Lower bounds from smaller clusters, for charges (+3, −3, +4, −3) of masses (5, 1.5, 1, 1) in a plane

Four point charges move in a continuous plane, with H = Σ pᵢ²/2mᵢ + Σᵢ<ⱼ qᵢqⱼ/rᵢⱼ and ħ = 1. Particles 1 to 4 have charges +3, −3, +4, −3 and masses 5, 1.5, 1, 1. E is the bottom of the spectrum, at zero total momentum. Labels such as 12 name groups of particles. Bound E by splitting H.

Bounds are rounded outwards (lower ones down, upper ones up). Gaps, and percentages of them, come from the printed numbers.

If H is split into pieces, E is at least the sum of their ground energies. An attraction −g/r with kinetic energy νk²/2, where the momentum k is conjugate to the separation, has the ground energy −2g²/ν. An isolated pair has ν = 1/mᵢ + 1/mⱼ:
attracting pairs | g | ν | energy alone
12 | 9 | 13/15 | −186.9
14 | 9 | 1.2 | −135
23 | 12 | 5/3 | −172.8
34 | 12 | 2 | −144

Drop the repulsions (13, 24) and divide each particle's kinetic energy equally among its attractions. Rounded down, the pairs get ν₁₂ = 13/30; ν₁₄ = 0.6; ν₂₃ = 5/6; ν₃₄ = 1, so E ≥ −2[81/(13/30) + 81/0.6 + 144/(5/6) + 144/1] ≥ −1277.5. Better, particle 1 gives 0.6 to 12 and 0.4 to 14; 2 gives 0.74 to 12 and 0.26 to 23; 3 gives 0.65 to 23 and 0.35 to 34; 4 gives 0.53 to 14 and 0.47 to 34. Then ν₁₂ = 0.6133; ν₁₄ = 0.61; ν₂₃ = 0.8233; ν₃₄ = 0.82, and E ≥ −2[81/0.6133 + 81/0.61 + 144/0.8233 + 144/0.82] ≥ −1230.8.

At zero total momentum p₁ can be eliminated, and any combination Σcₙpₙ with cⱼ − cᵢ = 1 (and c₁ = 0) is conjugate to the separation of i and j. A semidefinite program picks
k₁₂ = p₂ + 0.471p₃ + 0.256p₄, ν₁₂ = 0.7
k₁₄ = 0.178p₂ + 0.366p₃ + p₄, ν₁₄ = 0.84
k₂₃ = −0.321p₂ + 0.679p₃ + 0.164p₄, ν₂₃ = 1.197
k₃₄ = −0.109p₂ − 0.538p₃ + 0.462p₄, ν₃₄ = 1.311
To three decimals, Σνk² is 0.866p₂² + 1.199p₃² + 1.198p₄² + 0.401p₂·p₃ + 0.399p₂·p₄ + 0.399p₃·p₄, and twice the kinetic energy is 0.867p₂² + 1.2p₃² + 1.2p₄² + 0.4p₂·p₃ + 0.4p₂·p₄ + 0.4p₃·p₄. Unrounded, the latter minus the former is positive semidefinite. So E ≥ −2[81/0.7 + 81/0.84 + 144/1.197 + 144/1.311] ≥ −884.6.

A triple can also keep part of a repulsion. Each takes a positive part of the kinetic form, which fixes its three ν (rounded here, with their shares of the isolated values; the rest of each is spent in triples that lack that pair). Its energy is at least inf (hφ)/φ for its Hamiltonian h and any φ > 0 (Barta). Here log φ is a polynomial of 255 terms in compactified distances, and Bernstein expansions verify the infimum. With optimized shares:
124: potential −3.6/r₁₂ − 4.68/r₁₄ + 4.95/r₂₄, with ν₁₂ = 0.3172 (37%), ν₁₄ = 0.4960 (41%), ν₂₄ = 0.1900 (11%). Its pair 14 alone would have −88.32, and the triple is above −90.19.
123: potential −5.4/r₁₂ − 8.4/r₂₃ + 7.32/r₁₃, with ν₁₂ = 0.5250 (61%), ν₂₃ = 1.0446 (63%), ν₁₃ = 0.2520 (21%). Its pair 23 alone would have −135.1, and the triple is above −145.97, by a smaller φ of 107 terms.
234: potential −3.6/r₂₃ − 5.28/r₃₄ + 4.05/r₂₄, with ν₂₃ = 0.5100 (31%), ν₃₄ = 0.7974 (40%), ν₂₄ = 0.1204 (7.2%). Its pair 34 alone would have −69.92, and the triple is above −84.80, by a smaller φ of 71 terms.
134: potential −4.32/r₁₄ − 6.72/r₃₄ + 4.68/r₁₃, with ν₁₄ = 0.6058 (50%), ν₃₄ = 1.0332 (52%), ν₁₃ = 0.1532 (13%). Its pair 34 alone would have −87.41, and the triple is above −108.72, by a smaller φ of 71 terms.
So E ≥ −90.19 − 145.97 − 84.80 − 108.72 ≥ −429.7.

From above, 200 correlated Gaussians give E ≤ −351.5, in ball arithmetic. Relative to that energy:
pieces | E ≥ | gap | seconds
pairs, equal shares | −1277.5 | 263% | –
pairs, tuned shares | −1230.8 | 250% | –
pairs, mixed momenta | −884.6 | 152% | 0.05
triples | −429.7 | 22% | 590
Thus −429.7 ≤ E ≤ −351.5, from the row for triples. Triples close 85% of the gap that pairs leave.

The rest is uncertified. The triples' own trial energies add up to −406.7, so up to about 29% of their gap comes from bounding them, and the rest from the splitting. With the repulsions dropped, the best triples would give about −846. In the Gaussian state the repulsion is 150 (13) and 119 (24), or 50% of the pairs' gap of 533.1. Each triple's mean in that state exceeds its bound. The last column is the loss, relative to |E|, of the best splitting without that triple and its copies.
triple | mean | excess, over all copies | loss without it
124 | −74.54 | 15.65 | 6.1%
123 | −128.08 | 17.89 | 21%
234 | −61.91 | 22.89 | 10%
134 | −87.07 | 21.65 | 12%

The relaxations' optimal ⟨1/r⟩, beside the Gaussian state's:
pairs | coupling | pairs' optimum | triples' optimum | Gaussians
12 | −9 | 51.4 | 32 | 33.3
13 | +12 | dropped | 12 | 12.5
14 | −9 | 42.9 | 24 | 20.2
23 | −12 | 40.1 | 23 | 19.7
24 | +9 | dropped | 11 | 13.2
34 | −12 | 36.6 | 22 | 21.1